A moment bootstrap for the Hubbard model with correlated hopping on the chain at n = 1

Spin-½ electrons move on an infinite one-dimensional lattice. The bonds are j–(j+1). Each site has two bonds.

  H = Σ_bonds [−t T_ij + κ(X_ij + X_ji)] + Σ_sites U d_i,

with T_ij = Σ_σ (c†_iσ c_jσ + h.c.), n_i = n_i↑ + n_i↓, d_i = n_i↑ n_i↓ and X_ij = Σ_σ (c†_iσ c_jσ + h.c.) n_i,−σ. Here t = 1, κ = 0.8 and U = 3. There is n = 1 electron per site, and e is the ground-state energy per site. Which families of operators raise the lower bound on e most?

Bounds on e are rounded outwards (lower ones down, upper ones up), and a tiny safety margin can shift even round values. Gaps and percentages come from the rounded bounds.

For any operators O_a, the matrix ⟨O_a† O_b⟩ is positive semidefinite. The expectation values (moments) of a ground state averaged over the symmetries of H obey this. So the least energy of all symmetric moments that do, and that have the given density, is a lower bound, which a sum of squares certifies. The equation of motion
  [c_1↑, H] = −[c_0↑ + c_2↑] + 0.8 n_0↓ c_0↑ + 3 n_1↓ c_1↑ + 0.8 n_2↓ c_2↑ + 0.8 [c†_0↓ + c†_2↓] c_1↓ c_1↑ + 0.4 n_1 [c_0↑ + c_2↑] − 0.8(S_1·σ [c_0 + c_2])↑
suggests which O to try, with S_i the spin at i and σ the Pauli matrices.

Positive density matrices on single bonds, kept throughout, give e ≥ −0.10001. At that optimum the amplitudes g = ⟨c†_i↑ c_j↑⟩ around a site have Σg² = 2 × 0.2353² ≈ 0.111, within Pauli's limit ⟨n↑⟩(1 − ⟨n↑⟩) = 0.500 × 0.500 ≈ 0.250. Operators are taken from windows: those of radius 0 to 9, counted in bonds, around the sites 0 1 2 3 4 5 hold 6, 8, 10, 12, …, 22 and 24 sites. Taking as O every c_i and c†_i in the largest window gains nothing at this precision. That optimum has Σg² = 2 × 0.2353² ≈ 0.111. The site is empty, spin up, spin down or doubly occupied with probabilities 0.029, 0.471, 0.471 and 0.029, for which Cauchy–Schwarz allows 0.471(√0.029 + √0.029)² ≈ 0.055, so no state has these moments. Adding b_iσ = (2n_i,−σ − 1)c_iσ gives −0.09439. With windows of radius 0, 1, 2, 3, 5, 8 and 9 this bound is −0.09447, −0.09440, −0.09439, −0.09439, −0.09439, −0.09439 and −0.09439.

Upper bounds come from trial states. Uncorrelated sites, filled at random so as to minimize just the on-site terms, have energy 0. A Hartree–Fock state in a doubled cell (local spins up to 0.49, hardly any net spin) gives e ≤ −0.02654. Matrix-product states of bond dimension 16, 40 and 100 give e ≤ −0.03842, −0.03900 and −0.03912. A gap is the distance from a lower bound to −0.03912, relative to the energy 0.03912 gained over the uncorrelated sites.

Each round now tries every remaining family and keeps the best. One-site operators fill the window of radius 7, and the others that of radius 6, which has 17 bonds. Here a pair i, j is a bond; a triple i, j, k is any three connected sites; l is two bonds from i; ñ_i = n_i − 1. Adjoints and all spin components are included. The 4-site ρ is the density matrix of the sites 0 1 2 3. A ground state also has ⟨[H, O]⟩ = 0, which is tried for number-conserving O of low degree whose equation needs no new moments. Each entry is the rise of the rounded lower bound, in percent of the distance 0.05527 from −0.09439 to the upper bound, and 0 stands for anything under 0.05.
family | new moments at first | round 1 | round 2 | round 3
{n_i, n_i², S_i, c†_i c_j} | 186 | 20.5 | 0.3 | kept
{c_i c_i, c_i c_j} | 67 | 0 | 0 | 0
ñ_i c_j | 125 | 2.0 | 0 | 0
S_i c_j | 170 | 36.9 | 0 | 0
c†_i c_j c_j | 125 | 2.6 | 0 | 0
S_i S_j | 47 | 30.4 | 0 | 0
ñ_i ñ_j | 17 | 0 | 0 | 0
S_i b_j | 170 | 36.9 | 0 | 0
c†_i c_j c_k | 615 | 19.6 | 0 | 0
c_i c_l | 32 | 0 | 0 | 0
S_i c_l | 164 | 2.7 | 0 | 0
4-site ρ | 456 | 83.6 | kept | kept
⟨[H, O]⟩ = 0 | 0 | no equations | 0.1 | 0.2
Most of what S_i b_j offered in round 1 is also supplied by 4-site ρ. Most of what S_i c_j offered in round 1 is also supplied by 4-site ρ.

In the ladder each row adds to those above it. The last columns are some uncertified means at one optimum. Sums and limits use their unrounded values.
added | moments | largest matrix | seconds for this solve alone | lower bound | gap | d_i | T_ij | X_ij | S_i·S_j | Σg² | its Cauchy–Schwarz limit
bonds only | 10 | 4 | <0.1 | −0.10001 | 156% | 0.029 | 0.941 | 0.471 | −0.706 | 0.111 | 0.055
c_i | 32 | 24 | <0.1 | −0.10001 | 156% | 0.029 | 0.941 | 0.471 | −0.706 | 0.111 | 0.055
b_i | 76 | 48 | <0.1 | −0.09439 | 141% | 0.050 | 0.799 | 0.346 | −0.634 | 0.080 | 0.091
4-site ρ | 532 | 48 | 1 | −0.04821 | 23% | 0.130 | 0.229 | −0.131 | −0.247 | 0.007 | 0.193
{n_i, n_i², S_i, c†_i c_j} | 697 | 75 | 1 | −0.04807 | 23% | 0.125 | 0.240 | −0.114 | −0.258 | 0.007 | 0.188
⟨[H, O]⟩ = 0 | 697 | 75 | 1 | −0.04794 | 23% | 0.125 | 0.237 | −0.116 | −0.257 | 0.007 | 0.188
A spin with two neighbours has Σ_j S_i·S_j ≥ −1. In the row 'b_i', a site holds a spin with probability 0.899, which allows −0.899, yet the sum is −1.268. The later rows respect this to 0.01.

From the bound −0.04794 after round 3, leaving out 4-site ρ costs 0.03511; {n_i, n_i², S_i, c†_i c_j} costs 0.00024; ⟨[H, O]⟩ = 0 costs 0.00013; b_i costs next to nothing; c_i costs next to nothing.

The gap 0.00882 of the best bound splits among the terms of H by the difference of their uncertified means:
term | coefficient per site | mean in the bound | in the best trial state | part of the gap
d_i | 3 | 0.12508 | 0.04812 | −0.2309
T_ij | −1 | 0.23738 | 0.32128 | −0.0839
X_ij | 1.6 | −0.11613 | 0.08612 | 0.3236

Result: −0.04794 ≤ e ≤ −0.03912, a gap of 23%. The best mean-field energy found, −0.02654, is too high by 0.01258 to 0.02140.